Barta's bound for the XY model on a 6-site fragment of the face-centred cubic lattice

For 6 spins 1/2, H = Σ (−SᵢˣSⱼˣ − SᵢʸSⱼʸ) over 9 bonds: 1–2, 1–3, 1–4, 2–4, 2–6, 3–4, 3–6, 4–5, 4–6. Bound the lowest energy E with total Sᶻ = 0, and the step from E to the lowest energy with Sᶻ = 1.

Bounds are rounded outwards (lower ones down, upper ones up) unless marked “about”. Errors and the step's range come from the printed bounds.

Every exchange element is −1/2, though the graph has odd loops, so E ≥ min Hψ/ψ for any ψ > 0 on the 20 configurations with 3 spins down. If a counts antiparallel bonds, ψ = 1 has Hψ/ψ = −0.5a. As a is at most 7 and averages 9×2×3×3/(6×5) = 27/5, −3.5 ≤ E ≤ −2.700.

Take ψ = tᵃ with t = 1.14. Exchanging an antiparallel bond's spins adds −½t^(the change in a) to the diagonal energy. The worst configuration at each a:
a | configurations | down spins of the worst | Hψ/ψ
7 | 4 | {2,3,4} | −½(1 + 6t⁻²) ≥ −2.809
5 | 16 | {1,2,4} | −½(2t² + 3) ≥ −2.800
So E ≥ −2.809. Raising t worsens the row a = 5, and lowering it a = 7. Numerically, those values of a hold 69% and 31% of the true state's weight.

For comparison, a star of d bonds with Sᶻ = m has its lowest level at −Δ/4 − ½√((d+1)²/4 + (Δ² − 1)m²) if |m| ≤ (d − 1)/2, where Δ = 0 is the zz coupling. Its polarized states, at Δd/4, lie higher. H is half the sum of the stars of 1, 3 and 5 bonds around every site, with the minima −2/4, −4/4 and −6/4, so E ≥ ½(−0.5 − 4×1 − 1.5) = −3.

The eigenvector certifies −2.75166 ≤ E ≤ −2.75165. Barta's and Rayleigh's bounds, each optimized, with parameters counted after symmetry and errors relative to that upper end:
  tᵃ (1 parameter): −2.803 (1.9%) and −2.7499 (0.064%)
  a factor per bond (2 parameters): −2.75166 (<0.001%) and −2.75165 (<0.001%)
  + pairs at distance 2 (2 parameters): −2.75166 (<0.001%) and −2.75165 (<0.001%)
Rayleigh's best t is about 1.155, and at its unrounded value Barta's bound is about −2.83.

With 2 spins down, such functions give [−2.53297, −2.53296]. So by them alone the step lies between −2.53297 + 2.75165 = 0.21868 and −2.53296 + 2.75166 = 0.2187. That sector's eigenvector certifies [−2.53297, −2.53296], and the two eigenvectors put the difference in [0.21868, 0.2187].